An acceptor in a spherical valence band under uniaxial strain

The Luttinger parameters are γ₁ = 1 and γ₂ = γ₃ = 0.1. With spin-3/2 matrices J, in effective atomic units, H = 0.625p² − 0.1(p·J)² − 0.05J_z² − 1/r. Enclose E, the lowest level with F_z = L_z + J_z = 5/2 and odd parity, in the 3D continuum.

Bounds are rounded outwards (lower ones down, upper ones up). Gaps and percentages come from the printed numbers.

The bands' inverse masses are 0.8 and 1.2. At p = 0 the states J_z = 3/2, 1/2, −1/2, −3/2 have energies −0.1125, −0.0125, −0.0125 and −0.1125, so the lowest edge is E₀ = −0.1125. The kinetic energy is ½p·Gp for a 12×12 matrix G, whose symmetric choice has eigenvalues 0.6 (×4), 1.1 (×6) and 1.5 (×2). The momenta commute, so 0.2iε_abc J_c can be added to G_ab for free, which makes them 0.8 (×10) and 2 (×2).

The kinetic energy is at least 0.4p², and the sector's lowest Coulomb level has n = 2, so E ≥ −1/(2·0.8·2²) − 0.1125 ≥ −0.2688. From above, the trial function r e^(−λr) with nℓ, m, spin = 2p, 1, 3/2 has ⟨H⟩ = 0.52λ² − 0.5λ − 0.1125, and λ = 0.48 gives E ≤ −0.2326.

To prove E ≥ ε, show that H − ε has no negative eigenvalue. For a share t of the kinetic energy, write H − ε = [t(p² + λ²)/2 − 1/r] + W. The bracket is diagonal in the Sturmians, which are Coulomb functions with the common exponent λ and ⟨1/r⟩ = 1. Its entries are tλn − 1, with n = radial nodes + ℓ + 1, so only the first few are negative. W is a sum of squares ‖Xψ‖². Projecting each Xψ on a few Sturmians can only lower it, and leaves a finite matrix (Bazley–Fox).

Take t = 0.79, λ = 0.58 and ε = −0.2454, so that W = ½p·(G − 0.79)p + diag(0.000022, 0.100022, 0.100022, 0.000022). Drop the last term, which is positive. Let c₁ to c₆ be ψ's coefficients on (nℓ, m, spin) = (2p, 1, 3/2), (3p, 1, 3/2), (4p, 1, 3/2), (4f, 3, −1/2), (4f, 2, 1/2), (4f, 1, 3/2). The bracket is nonnegative on all others, and on these it gives
  −0.0836c₁² + 0.3746c₂² + 0.8328c₃² + 0.8328c₄² + 0.8328c₅² + 0.8328c₆².
Projected on n ≤ 3, the term in p·(G − t)p adds
  0.1212(c₁ + 0.007979c₂ − 0.3112c₃ + (45√3/94)c₄ − (45√2/94)c₅ + (9√15/94)c₆)²
  + 0.002892(c₂ + (√10/5)c₃ − (4√3/25)c₄ + (4√2/25)c₅ − (4√15/125)c₆)²
  + 0.001450(c₃)²
  + 0.007830(c₄ − (4√6/27)c₅ + (4√5/45)c₆)²
  + 0.005639(c₅ − (4√30/175)c₆)²
  + 0.004648(c₆)².
The sum has the diagonal 0.0376, 0.377, 0.847, 0.924, 0.895, 0.855. Eliminating c₆ down to c₁ gives the pivots 0.855, 0.894, 0.917, 0.845, 0.377, 0.018. With no negative pivots, E ≥ −0.2454.

Now every square is projected on n ≤ N + 1 and ℓ ≤ max ℓ + 1. The upper bound is Rayleigh–Ritz's on n ≤ N, with its own λ, and both are checked in interval arithmetic.
N | max ℓ | functions | λ | t | lower | upper | gap/binding | seconds, given λ
2 | 1 | 1 | 0.6 | 0.71 | −0.2417 | −0.2325 | 0.074 | 0.2
3 | 2 | 2 | 0.55 | 0.79 | −0.2377 | −0.2326 | 0.041 | 0.2
4 | 3 | 6 | 0.8 | 0.38 | −0.23670 | −0.23616 | 0.0044 | 0.2
6 | 5 | 18 | 0.8 | 0.38 | −0.236427 | −0.236339 | 7.1e-4 | 0.2
8 | 6 | 34 | 1 | 0.24 | −0.236372 | −0.2363603 | 9.4e-5 | 0.2
11 | 7 | 74 | 1 | 0.24 | −0.2363646 | −0.23636167 | 2.4e-5 | 0.2
15 | 8 | 122 | 1.2 | 0.17 | −0.23636225 | −0.236361911 | 2.7e-6 | 0.3
21 | 9 | 242 | 1.5 | 0.11 | −0.236361960 | −0.236361931 | 2.3e-7 | 0.5
The binding energy obeys 0.123861931 ≤ E₀ − E ≤ 0.123861960, and relative gaps use its lower end. The earlier lower bounds fall short of the best upper one by 26% (heaviest mass) and 7.3% (the worked projection).

Keeping only the lowest angular momenta, at N = 11 and the same λ, with t searched afresh:
max ℓ | its weight in ψ at N = 21 (uncertified) | lower | upper
1 | 0.9852 | −0.2426 | −0.2326
3 | 0.0147 | −0.2363661 | −0.2363600
5 | 5.7e-6 | −0.2363646 | −0.23636167

The best Ritz function's moments (uncertified), with the first trial's in brackets, are ⟨1/r⟩ ≈ 0.250 (0.240), ⟨r⟩ ≈ 5.02 (5.21), ⟨p²⟩ ≈ 0.256 (0.230), ⟨J_z⟩ ≈ 1.48 (1.50) and ⟨J_z²⟩ ≈ 2.23 (2.25).

Other levels, bounded the same way:
sector | level | lower | upper | level − E ≥ | ≤
F_z = 3/2, even | 1 | −0.63002 | −0.62999 | −0.39366 | −0.39362
F_z = 1/2, even | 1 | −0.53280 | −0.53276 | −0.29644 | −0.29639
F_z = 3/2, odd | 1 | −0.25371 | −0.25370 | −0.01735 | −0.01733

The sector's lowest level of H + gJ_z² is concave in g, and its slope is the mean ⟨J_z²⟩. So the chords between lower bounds at ±g and E ≤ −0.236361931 enclose that mean.
g | lower at g | lower at −g | mean ≥ | ≤
0.01 | −0.214099174 | −0.258658951 | 2.2262 | 2.2298
0.002 | −0.231906393 | −0.240818886 | 2.22776 | 2.22848
0.0002 | −0.235916341 | −0.236807592 | 2.22795 | 2.22831